15 + 6 unequal charges on the sphere S⁴ with the Coulomb repulsion 1/r

21 classical particles lie on the unit sphere in ℝ⁵: 15 of kind A with charge q = 1 and 6 of kind B with charge q = 10. A pair at chord distance r has the energy qq′ times 1/r. Enclose the lowest total energy E₀.

Bounds are rounded outwards (lower ones down, upper ones up). Unless stated otherwise, gaps come from the printed bounds, and shares of the gap are rounded so that they add up.

With t = x·y = 1 − r²/2, two unit charges have f(t) = 1/(2 − 2t)^(1/2). The zonal polynomials of S⁴ are P₁ = t, P₂ = (5t² − 1)/4, P₃ = (7t³ − 3t)/4, P₄ = (21t⁴ − 14t² + 1)/8, … By the addition theorem, Σ_ij z_i z_j P_k(t_ij) ≥ 0 for any weights z.

First take z = q. Then any h = Σ c_k P_k ≤ f with c₁, c₂, … ≥ 0 gives E₀ ≥ [5625c₀ − 615h(1)]/2, as Σq = 75 and Σq² = 615. That is the Delsarte–Yudin problem for M = 375/41 ≈ 9.146 equal particles. If their low multipoles vanished, a particle's partners would have Σ t^j = M⟨t^j⟩ − 1, with the uniform average ⟨t^j⟩, that is −1, 0.8293, −1, … The best h of degree m touches f at the nodes t of their Gauss or Radau rule, with weights w, and proves 307.5 Σ w f. The table uses the unrounded t and w.
m | t (w) | f(t) | lower bound
1 | −0.123 (8.15) | 0.6673 | 1671.6
2 | −1 (0.83), −0.024 (7.32) | 0.5000, 0.6988 | 1700.0

A single h touches f at the same t for all pairs, whatever their charges. Instead give pairs of the kinds a and b their own h_ab = c_ab + Σ G_k[a, b] P_k ≤ f. If the matrices G_k are positive semidefinite, each multipole term T_k = ½ Σ_ij q_i q_j G_k[a_i, a_j] P_k(t_ij) is nonnegative, and E is a constant plus Σ_pairs qq′(f − h_ab) + Σ T_k. A certificate of degree 4, checked in interval arithmetic, is
h_AA = 0.77672 + 0.5037 P₁ + 0.387 P₂ + 0.2737 P₃ + 0.1136 P₄
h_AB = 0.75668 + 0.4085 P₁ + 0.204 P₂ + 0.0488 P₃ − 0.0074 P₄
h_BB = 0.73196 + 0.3313 P₁ + 0.1076 P₂ + 0.0088 P₃ + 0.0005 P₄
The G_k pass an exact positivity test, with determinants 3.6×10⁻⁶, 2.5×10⁻⁵, 2.7×10⁻⁵, 2.0×10⁻⁶. The constant is qq′c_ab for each pair, less ½q² Σ_k G_k[a, a] for each particle:
E₀ ≥ 105 × 0.77672 + 900 × 0.75668 + 1500 × 0.73196 − 7.5 × 1.278 − 300 × 0.4482 = 1716.4626.

Semidefinite programs give the best certificates. The middle columns are the dual optimum's nearest shell with at least 0.05 partners, as t (partners), and are uncertified.
degree | A around A | A around B | B around B | lower bound | seconds
1 | 0.081 (14) | −0.043 (15) | −0.184 (5) | 1675.1 | 0.05
2 | 0.325 (13.42) | 0.116 (12.16) | −0.151 (4.91) | 1707.1 | 0.09
4 | 0.61 (5.16) | 0.18 (12.03) | −0.159 (4.78) | 1716.53 | 0.1
5 | 0.65 (3.82) | 0.203 (11.81) | −0.169 (4.82) | 1717.43 | 0.1
9 | 0.65 (3.82) | 0.203 (11.81) | −0.169 (4.82) | 1717.43 | 0.2
16 | 0.65 (3.82) | 0.203 (11.81) | −0.169 (4.82) | 1717.43 | 0.4

The best of 800 numerical descents has its nearest pairs in these ranges (up to four in a row).
pairs | t (partners) | energy of all such pairs
A around A | 0.64 to 0.57 (2.4), 0.3 to 0.22 (3.2), −0.12 to −0.37 (6.8), −0.44 (0.8) | 79.154
A around B | 0.33 to 0.15 (10.5), 0.08 (0.5), −0.61 to −0.67 (3), −0.99 to −1 (1) | 668.913
B around B | −0.13 to −0.22 (4.33), −0.33 (0.67) | 971.056
So 1717.43 ≤ E₀ ≤ 1719.13. Relative to the correlation energy (the 284.9 saved over random positions), the gap is 6.7% with a single h of degree 2, and with matrices 15% at degree 1, 4.2% at 2, 0.91% at 4, 0.60% at 5, 0.60% at 9 and 0.60% at 16.

From unrounded values, the last gap comes from f − h on AB pairs (31%), f − h on AA pairs (17%), T₄ (16%), f − h on BB pairs (13%) and other terms, each no larger (23% in all). In the degree-16 certificate, the top eigenvectors of G₁, G₂, …, times the charges, weight a B 8, 5.19, 1.81, −0.79, −1.56 times as much as an A, against the charge ratio 10.